A quantum dot with 7 nuclei, in a field

An electron spin 1/2 has H = 300 Sᶻ + Σ A S·I (model values, MHz) with 1 × ¹¹⁵In (I = 9/2, A = 12) and 6 × ⁷¹Ga (I = 3/2, A = 3). Bound the lowest energy E at M = Sᶻ + Σ Iᶻ = −6, 0 and 4.

Bounds are rounded outwards (lower ones down, upper ones up), and the pieces' minima and the coefficients in Hψ/ψ are rounded down. Gains and percentages come from the printed bounds.

A star of bonds has no sign problem, so by Perron–Frobenius each group's total spin K is maximal in the lowest state, K = (9/2, 9). Give each a piece A S·K + βSᶻ − μm, with m = Sᶻ + Kᶻ. These sum to H − μM if Σβ = 300 + μ, and then E ≥ μM + the sum of their minima. Their lower Breit–Rabi levels are −A/4 − μm − ½√(A²(K+½)² + 2Aβm + β²), or AK/2 ± β/2 − μm in the stretched states m = ±(K+½). With μ = 0, β = (228, 72) gives E ≥ −142.169 − 49.914 = −192.083 at every M.

Barta's bound is E ≥ min Hψ/ψ for any ψ > 0, with the off-diagonal elements made negative. View a group as 2K qubits with n up, and take ψ = Π zⁿ. To the diagonal energy, flip-flops add −Σ|A|z(2K − n)/2 with the electron up, and −Σ|A|n/(2z) with it down.

M = −6. The basis state Sᶻ = −1/2, Kᶻ = (7/2, −9) gives E ≤ −(300 + 12×7/2 − 3×9)/2 = −157.5. With μ = −5.3 the minima are:
  A = 12, β = 262, at m = 3: −3 + 15.9 − ½√(60² + 18864 + 262²) ≥ −138.021
  A = 3, β = 32.7, at m = −19/2 (stretched): 13.5 − 16.35 − 50.35 ≥ −53.200
So E ≥ −138.021 − 53.200 + 31.8 = −159.421. With z = (5.2, 0.27), Hψ/ψ is at least:
  electron up, Σn = 7: −178.59 + 37.2n₁ + 1.905n₂, least at (0, 7): −165.255
  electron down, Σn = 8: −109.5 − 7.154n₁ − 7.056n₂, least at (8, 0): −166.732
So E ≥ −166.732 by Barta. Diagonalizing 17 states certifies [−159.41711, −159.41710], with ⟨Kᶻ⟩ ≈ (3.48, −8.98).

M = 0. The basis state Sᶻ = −1/2, Kᶻ = (9/2, −4) gives E ≤ −(300 + 12×9/2 − 3×4)/2 = −171. With μ = −1.6 the minima are:
  A = 12, β = 146, at m = 4: −3 + 6.4 − ½√(60² + 14016 + 146²) ≥ −95.256
  A = 3, β = 152.4, at m = −7/2: −0.75 − 5.6 − ½√(28.5² − 3200.4 + 152.4²) ≥ −78.527
So E ≥ −95.256 − 78.527 = −173.783. With z = (5.07, 5.07), Hψ/ψ is at least:
  electron up, Σn = 13: −301.17 + 36.42n₁ + 9.105n₂, least at (0, 13): −182.805
  electron down, Σn = 14: −109.5 − 7.184n₁ − 1.796n₂, least at (9, 5): −183.136
So E ≥ −183.136 by Barta. Diagonalizing 20 states certifies [−172.5561, −172.5560], with ⟨Kᶻ⟩ ≈ (4.46, −3.96).

M = 4. The basis state Sᶻ = −1/2, Kᶻ = (9/2, 0) gives E ≤ −(300 + 12×9/2)/2 = −177. With μ = −1.5 the minima are:
  A = 12, β = 145, at m = 4: −3 + 6 − ½√(60² + 13920 + 145²) ≥ −95.165
  A = 3, β = 153.5, at m = −1/2: −0.75 − 0.75 − ½√(28.5² − 460.5 + 153.5²) ≥ −78.821
So E ≥ −95.165 − 78.821 − 6 = −179.986. With z = (5.5, 17), Hψ/ψ is at least:
  electron up, Σn = 17: −646.5 + 39n₁ + 27n₂, least at (0, 17): −187.5
  electron down, Σn = 18: −109.5 − 7.091n₁ − 1.589n₂, least at (9, 9): −187.62
So E ≥ −187.62 by Barta. Diagonalizing 20 states certifies [−178.6409, −178.6408], with ⟨Kᶻ⟩ ≈ (4.46, 0.04).

Each bound's distance from the upper end of E's enclosure, relative to that end's gain below the basis state. The last two bounds optimize a log ψ that is quadratic in the n's:
M | gain | pieces | Barta | quadratic, lower | quadratic, upper
−6 | 1.9171 | 0.20% | 382% | −159.41719 (<0.01%) | −159.41710 (<0.01%)
0 | 1.556 | 79% | 680% | −173.38 (53%) | −172.5531 (0.19%)
4 | 1.6408 | 82% | 547% | −179.46 (50%) | −178.6382 (0.16%)